Is there a gap in a chain of 4 species with biased exchange?

Each site of an infinite chain has the states |0⟩, |1⟩, |2⟩, |3⟩, and H = Σhᵢ, where hᵢ acts on 2 consecutive sites as P₁ + P₂ + P₃ + P₄ + (1/4)P₅, with orthogonal projectors on
P₁: 2|01⟩ − 3|10⟩
P₂: 2|02⟩ − 3|20⟩
P₃: |03⟩ − 4|30⟩
P₄: 2|13⟩ − 3|31⟩
P₅: the span of |11⟩, |33⟩
Bound Δ, the infimum of the positive spectrum over all finite defects and domain walls between zero-energy states.

All bounds are rounded outwards (lower ones down, upper ones up). The percentage width comes from the printed bounds, as does the percentage after “at least”, which is rounded down.

The moves conserve the counts N(1), N(2) and N(3). Up to period 3, the repeating patterns on which no term acts are 0, 2, 12, 23, 122 and 223.

Upper bounds. H maps a finite defect in such patterns only to other shapes and positions of it, and any positive level among these is at least Δ (z is the Bloch phase per step, tried at ±1). A search of hundreds of defects for low levels gave these examples:
- …222 13 222… and …222 31 222… form a closed class, which stays in place. On it 13H = [[4,−6], [−6,9]]. Here there is 1 zero mode, and the next level is 1.
- …000 3 000… only hops, in steps of 1. On it 17H = 17 − 4z − 4z⁻¹. At z = 1 this is 9/17.
- …000 1 000… only hops, in steps of 1. On it 13H = 13 − 6z − 6z⁻¹. At z = 1 this is 1/13.

On 3 sites, h₁+h₂ splits the strings on which it acts into connected classes. Those with the lowest nonzero levels are:
001 010 100 (and 4 more with this spectrum): [[4,−6,0], [−6,13,−6], [0,−6,9]]/13, eigenvalues 0, 7/13, 19/13
003 030 300: [[1,−4,0], [−4,17,−4], [0,−4,16]]/17, eigenvalues 0, 13/17, 21/17
011 101 110 (and 2 more with this spectrum): [[29,−24,0], [−24,52,−24], [0,−24,49]]/52, characteristic polynomial 2704x³ − 6760x² + 4325x − 557, eigenvalues 0.172, 0.770, 1.56
013 031 103 130 301 310: [[136,−102,−102,0,0,0], [−102,166,0,0,−52,0], [−102,0,166,−52,0,0], [0,0,−52,276,0,−102], [0,−52,0,0,276,−102], [0,0,0,−102,−102,306]]/221, characteristic polynomial x(x − 2)(2873x² − 5746x + 2536)², eigenvalues 0, 0.658 (×2), 1.34 (×2), 2
032 302 320: [[13,−52,0], [−52,276,−102], [0,−102,153]]/221, characteristic polynomial x(221x² − 442x + 157), eigenvalues 0, 0.462, 1.54
033 303 330: [[21,−16,0], [−16,68,−16], [0,−16,81]]/68, characteristic polynomial 4624x³ − 11560x² + 8125x − 1317, eigenvalues 0.231, 0.902, 1.37
111 (and 1 more with this spectrum): 1/2
112 (and 3 more with this spectrum): 1/4

A short certificate, checked exactly, is M = {h₁,h₂} + ΣᵢΣ_P aᵢ(P) g(P) Pᵢ ≥ 0, where h = Σg(P) P:
projector | g | a₁, a₂ | g − Σa
P₁ | 1 | 0.55, 0.43 | 0.02
P₂ | 1 | 0.5, 0.48 | 0.02
P₃ | 1 | 0.7, 0.28 | 0.02
P₄ | 1 | 0.49, 0.49 | 0.02
P₅ | 1/4 | 0.115, 0.115 | 0.02
The anticommutators have total weight 1 at distance 1, as in H², and farther terms commute and have products ≥ 0. So the translates of M add up to at most H² − 0.02H, and Δ ≥ 0.02.

Lower bounds. Let εₘ be the least nonzero level of m consecutive terms with open ends. Terms more than 1 apart commute, so their products are ≥ 0, and ‖h‖ ≤ 1. Squaring the block and adding its translates, as Knabe did, then gives Δ ≥ (mεₘ − 1)/(m − 1), which no length below makes positive. More flexibly, a semidefinite program makes Σᵢⱼhᵢhⱼ/(m − |i − j|) − γΣhᵢ/m + Y⊗1 − 1⊗Y ≥ 0 on the block, where Y acts on the excited states of m − 1 terms, within each class of strings that they connect. Over all translates Y cancels and only distant products are missing, so H² ≥ γH and Δ ≥ γ.
m | largest matrix | εₘ ≥ | in the class of | unknowns in Y | γ | seconds
2 | 6 | 0.1717 | 011 | 6 | 0.0448 | 0.09
3 | 12 | 0.1281 | 0113 | 71 | 0.0736 | 0.3
4 | 30 | 0.1077 | 00113 | 631 | 0.0750 | 1
5 | 90 | 0.0968 | 000113 | 5276 | 0.0751 | 40
6 | 210 | 0.0903 | 0000113 | – | not run | 1

What mattered at m = 4. Each version of that inequality is limited by a worst block state (uncertified), whose products at distance 0, 1, … add up to about the best γ, in units of its energy. With Y = 0 it has 18, 39, 32, 11% of its energy on successive terms (averaged over degenerate states), whereas Y forces equal shares.
version | % of its energy in the leading parts of h | products by distance | γ
Y = 0 | P₂: 68, P₃: 18, P₁: 14 | 1.000, −1.046, ≈0, ≈0 | none
no products beyond distance 1 | P₁: 52, P₅: 46, P₄: 2, the rest: <1 | 0.6527, −0.5805 | 0.0722
full | P₁: 65, P₅: 34, P₄: 1, the rest: <1 | 0.7442, −0.6702, 0.0009, 0.0001 | 0.0750

So 0.0751 ≤ Δ ≤ 1/13, a width of 2.4% of the upper bound. The level ε₆ exceeds Δ by at least 17%.